The Neumann gap of a polyomino of 23 squares

· · · A · · · ·
· · · B · · · ·
· · C D E · F G
· · H I J K L ·
· M N O P Q · ·
R S T U V · · ·
· W · · · · · ·

With ∂ψ/∂n = 0 on the boundary of these 23 unit squares, the continuum −∇² has λ₁ = 0. Bound λ₂. How good are the upper bounds from its area and moments?

Bounds are rounded outwards (lower ones down, upper ones up). Widths and ratios come from the printed bounds.

Let m be the mean of ψ on a square. Over adjacent pairs, Σ(m − m′)² ≤ ∫|∇ψ|², and the variance within the squares is at most ∫|∇ψ|²/π². Adding the variances between and within them gives 1/λ₂ ≤ 1/a + 1/π², where a is the gap of the squares' graph Laplacian.

Dropping CH, EJ, NO, OP, PQ, ST, TU and UV leaves a tree. Join every pair of squares by its path. By Cauchy–Schwarz, 23/a is at most the largest total length of the paths through one link.

link | smaller side | sizes | each side's summed distances to it | total length
IJ | FGJKLPQV | 8, 15 | 15, 36 | 8×15 + 15×15 + 8×36 = 633
HI | HMNRSTW | 7, 16 | 16, 36 | 7×16 + 16×16 + 7×36 = 620
HN | MNRSTW | 6, 17 | 10, 52 | 6×17 + 17×10 + 6×52 = 584
JK | FGKLQ | 5, 18 | 7, 54 | 5×18 + 18×7 + 5×54 = 486
MN | MRSW | 4, 19 | 5, 70 | 4×19 + 19×5 + 4×70 = 451
DI | ABCDE | 5, 18 | 5, 49 | 5×18 + 18×5 + 5×49 = 425
MS | RSW | 3, 20 | 2, 89 | 3×20 + 20×2 + 3×89 = 367
KL | FGL | 3, 20 | 3, 73 | 3×20 + 20×3 + 3×73 = 339
FL | FG | 2, 21 | 1, 93 | 2×21 + 21×1 + 2×93 = 249
BD | AB | 2, 21 | 1, 69 | 2×21 + 21×1 + 2×69 = 201
JP | PV | 2, 21 | 1, 63 | 2×21 + 21×1 + 2×63 = 189
IO | OU | 2, 21 | 1, 56 | 2×21 + 21×1 + 2×56 = 175
FG | G | 1, 22 | 0, 114 | 22 + 114 = 136
RS | R | 1, 22 | 0, 110 | 22 + 110 = 132
SW | W | 1, 22 | 0, 110 | 22 + 110 = 132
AB | A | 1, 22 | 0, 90 | 22 + 90 = 112
PV | V | 1, 22 | 0, 84 | 22 + 84 = 106
KQ | Q | 1, 22 | 0, 78 | 22 + 78 = 100
NT | T | 1, 22 | 0, 78 | 22 + 78 = 100
OU | U | 1, 22 | 0, 77 | 22 + 77 = 99
CD | C | 1, 22 | 0, 71 | 22 + 71 = 93
DE | E | 1, 22 | 0, 71 | 22 + 71 = 93

So a ≥ 23/633 and λ₂ ≥ 0.0362. The full Laplacian has the diagonal (1, 2, 2, 4, 2, 2, 1, 3, 4, 4, 3, 2, 2, 4, 4, 4, 2, 1, 4, 3, 3, 2, 1). With 0.133 taken off it, the pivots are 0.867, 0.714, 1.87, 1.93, 1.35, 1.87, 0.331, 2.13, 2.25, 2.08, 2.39, 0.047, 1.87, 2.26, 1.30, −3.04, 13.5, 0.867, 2.05, 1.70, 1.71, 1.16, 0.0018. Only P's is negative, so a > 0.133 and λ₂ ≥ 0.131. From above, try a bilinear ψ with these corner values:

  ·   ·   ·  −1  −1   ·   ·   ·   ·
  ·   ·   ·  −1  −1   ·   ·   ·   ·
  ·   ·  −2  −1   0   2  22  22  24
  ·   ·  −3  −2   1   5  16  21  24
  · −11  −7  −4   0   6  11  17   ·
−15 −13 −10  −6  −1   3   7   ·   ·
−15 −14 −12  −6  −2   0   ·   ·   ·
  · −14 −15   ·   ·   ·   ·   ·   ·

Summed from A to W, ∫|∇ψ|² = (0 + 4 + 12 + 28 + 82 + 136 + 40 + 82 + 88 + 154 + 444 + 304 + 112 + 112 + 136 + 178 + 196 + 16 + 52 + 160 + 124 + 82 + 24)/6 = 1283/3, ∫ψ² = (36 + 22 + 150 + 22 + 184 + 14824 + 18652 + 616 + 100 + 400 + 3462 + 9658 + 3838 + 1696 + 340 + 232 + 1738 + 7318 + 5428 + 2680 + 568 + 40 + 6816)/36 = 19705/9 and ∫ψ = 3/4. Without its mean, ψ gives λ₂ ≤ 0.196. On triangles of diameter h, Crouzeix–Raviart elements with Liu's correction, and conforming linear ones, give these lower and upper bounds:

h | edges | lower | upper | width/upper | time
1 | 154 | 0.151 | 0.196 | 23% | 10 ms
1/2 | 584 | 0.162 | 0.181 | 10% | 30 ms
1/4 | 2272 | 0.1675 | 0.1744 | 4.0% | 60 ms
1/8 | 8960 | 0.1694 | 0.1722 | 1.6% | 0.5 s (also bounding λ₃ to λ₆)

From the picture's lower left corner, the centroid is (171/46, 145/46), the variances of x and y are 19825/6348 and 14113/6348, and their covariance is 569/529. So 3x + 2y, less its mean, gives λ₂ ≤ 0.261, which is 1.5 times the table's 0.1722. The disc of equal area (Szegő–Weinberger) gives 1.8412²π/23 ≤ 0.464, or 2.7 times.